A ground-state bootstrap for a spin-½ chain of period two with XZX, YXY, XZ and Z terms

Each cell n ∈ ℤ has two spins ½, with Pauli matrices (Xₙ, Yₙ, Zₙ) and (X′ₙ, Y′ₙ, Z′ₙ), and

H = Σₙ [X′ₙZₙ₊₁X′ₙ₊₁ + 1.5 YₙX′ₙYₙ₊₁ − 0.5 X′ₙZₙ₊₁ − 0.25 XₙZ′ₙ + Zₙ].

Without a trial state, bound ⟨X′ₙZₙ₊₁⟩ and the energy per cell, e, in every translation-invariant ground state.

Bounds are rounded outwards (lower ones down, upper ones up). Widths and percentages come from the printed bounds.

A ground state is stationary and no local operator A can lower its energy, so ⟨[H, A]⟩ = 0 and ⟨A†[H, A]⟩ ≥ 0. For example,

[H, Xₙ] = 2i(Yₙ − 0.5X′ₙ₋₁Yₙ − 1.5Yₙ₋₁X′ₙ₋₁Zₙ + X′ₙ₋₁YₙX′ₙ − 1.5ZₙX′ₙYₙ₊₁),
[H, Zₙ] = 2i(0.25YₙZ′ₙ + 1.5Yₙ₋₁X′ₙ₋₁Xₙ + 1.5XₙX′ₙYₙ₊₁),
[H, X′ₙ] = 2i(−0.25XₙY′ₙ),
[H, Z′ₙ] = 2i(0.5Y′ₙZₙ₊₁ − X′ₙ₋₁ZₙY′ₙ − 1.5YₙY′ₙYₙ₊₁ − Y′ₙZₙ₊₁X′ₙ₊₁).

A semidefinite program over locally translation-invariant density matrices on five spins (ordered 1, 1′, 2, …) gives only ⟨X′ₙZₙ₊₁⟩ ≥ −1. Each line adds one equation, or the real part of one inequality, rescaled and with its strings translated to the origin. It was picked for its gain and brevity, from up to 12 violated ones tried at that step. Its value at the previous optimum and the program's new bound follow. Any last steps that gained almost nothing are left out.
- A = Y₁X₂: ⟨6X′₁Z₂ + 4X₁X₂ − 4Y₁Y₂ + 2Y₁X′₁Y₂ + Z₁Z′₁X₂ − 2X′₁X₂X₃ − 4Y₁X′₁Y₂X′₂ + 4X′₁X₂X′₂X₃ + 6Y₁Z₂X′₂Y₃⟩ = 0 (was −6.00), and now ⟨X′ₙZₙ₊₁⟩ ≥ −0.955.
- A = 2X₂ − 2iY₂ − X′₁X₂: ⟨44Z₁ − 48X′₁ − 5X₁Z′₁ − 16Z₁X′₁ − 34X′₁Z₂ − 24Y₁Y₂ + 32X′₁X′₂ + 60Y₁X′₁Y₂ + 36X′₁Z₂X′₂ − 24X′₁Y₂X′₂Y₃⟩ ≤ −40 (was 211.61), and now ⟨X′ₙZₙ₊₁⟩ ≥ −0.918.
- A = 3X′₁ + iX₁Y′₁: ⟨2Z₁ − 5X₁Z′₁ − 2X′₁Z₂ + 3Y₁X′₁Y₂ + 2X′₁Z₂X′₂⟩ ≤ −3 (was −1.93), and now ⟨X′ₙZₙ₊₁⟩ ≥ −0.906.

Starting afresh from ⟨X′ₙZₙ₊₁⟩ ≤ 1:
- A = Y₁X₂: ⟨6X′₁Z₂ + 4X₁X₂ − 4Y₁Y₂ + 2Y₁X′₁Y₂ + Z₁Z′₁X₂ − 2X′₁X₂X₃ − 4Y₁X′₁Y₂X′₂ + 4X′₁X₂X′₂X₃ + 6Y₁Z₂X′₂Y₃⟩ = 0 (was 6.00), and now ⟨X′ₙZₙ₊₁⟩ ≤ 0.955.
- A = Y′₁X₂: ⟨4Y′₁Y₂ + X₁X′₁X₂ + 4X′₁Z₂Z′₂X₃ − 6Y′₁Z₂X′₂Y₃⟩ = 0 (was 2.51), and now ⟨X′ₙZₙ₊₁⟩ ≤ 0.952.
- A = Y₁Z′₁: ⟨Z₁ + 4X₁Z′₁ + 6Y′₁Y₂ − 2Y₁Y′₁Z₂ − 2X′₁X₂Z′₂ + 4Y₁Y′₁Z₂X′₂⟩ = 0 (was −1.06), and now ⟨X′ₙZₙ₊₁⟩ ≤ 0.947.

Starting afresh from e ≤ 2.799:
- A = 2X₂ − 2iY₂ − X′₁X₂: ⟨44Z₁ − 48X′₁ − 5X₁Z′₁ − 16Z₁X′₁ − 34X′₁Z₂ − 24Y₁Y₂ + 32X′₁X′₂ + 60Y₁X′₁Y₂ + 36X′₁Z₂X′₂ − 24X′₁Y₂X′₂Y₃⟩ ≤ −40 (was 236.29), and now e ≤ 0.349.
- A = X₂ − iY₂ + X′₁X₂: ⟨4Z₁ + 6X′₁ − X₁Z′₁ + 4Z₁X′₁ + X′₁Z₂ + 6Y₁Y₂ + 4X′₁X′₂ + 12Y₁X′₁Y₂ + 6X′₁Z₂X′₂ + 6X′₁Y₂X′₂Y₃⟩ ≤ −2 (was 12.43), and now e ≤ 0.011.
- A = Y′₁ − 2iZ′₁ + 2iZ′₁Z₂: ⟨8Z₁ + 5X₁Z′₁ − 16Z₁X′₁ + 2X′₁Z₂ − 24Y₁Y₂ + 32X′₁X′₂ − 54Y₁X′₁Y₂ − 72X′₁Z₂X′₂ + 16X′₁Z₂Z₃ + 32X′₁Z₂X′₂Z₃⟩ ≥ 8 (was −111.39), and now e ≤ −0.033.

The state may be averaged over complex conjugation and over the Pauli strings that commute with H, which settles many equations. With the remaining ones that fit the window (for single strings A within it), and the inequalities of all A on k adjacent spins, the bounds are as follows. Widths are those of e, relative to the estimate |e| ≈ 2.74266 from the trial state below.

spins | k | equations | ⟨X′ₙZₙ₊₁⟩ | e | width / |e| | time
4 | 1 | 2 | −0.999 to 1 | −2.925 to 0.001 | 107% | 0.1 s
5 | 2 | 12 | −0.849 to 0.943 | −2.7977 to −0.901 | 69% | 0.6 s
6 | 3 | 64 | −0.681 to 0.941 | −2.7972 to −1.603 | 44% | 12 s

A matrix-product state of bond dimension 16 has ⟨X′ₙZₙ₊₁⟩ = 0.8945 and proves e ≤ −2.74266. On five spins:

conditions | ⟨X′ₙZₙ₊₁⟩
equations only | −0.944 to 0.944
equations, k = 1 | −0.889 to 0.944
equations, k = 2 | −0.849 to 0.943
e ≤ −2.74266 only | 0.711 to 0.954
equations, k = 2, e ≤ −2.74266 | 0.752 to 0.906

The interval from commutators, of width 1.792, is 7.4 times wider than the one from the trial energy, of width 0.243. On five spins positivity alone gives e ≥ −2.7983, and commutators raise that to −2.7977, closing about 1% of its gap to −2.74266. Without a trial state, the best bounds are −0.681 ≤ ⟨X′ₙZₙ₊₁⟩ ≤ 0.941 and −2.7972 ≤ e ≤ −1.603. They come from the first table's row for six spins. The programs' certificates are not printed.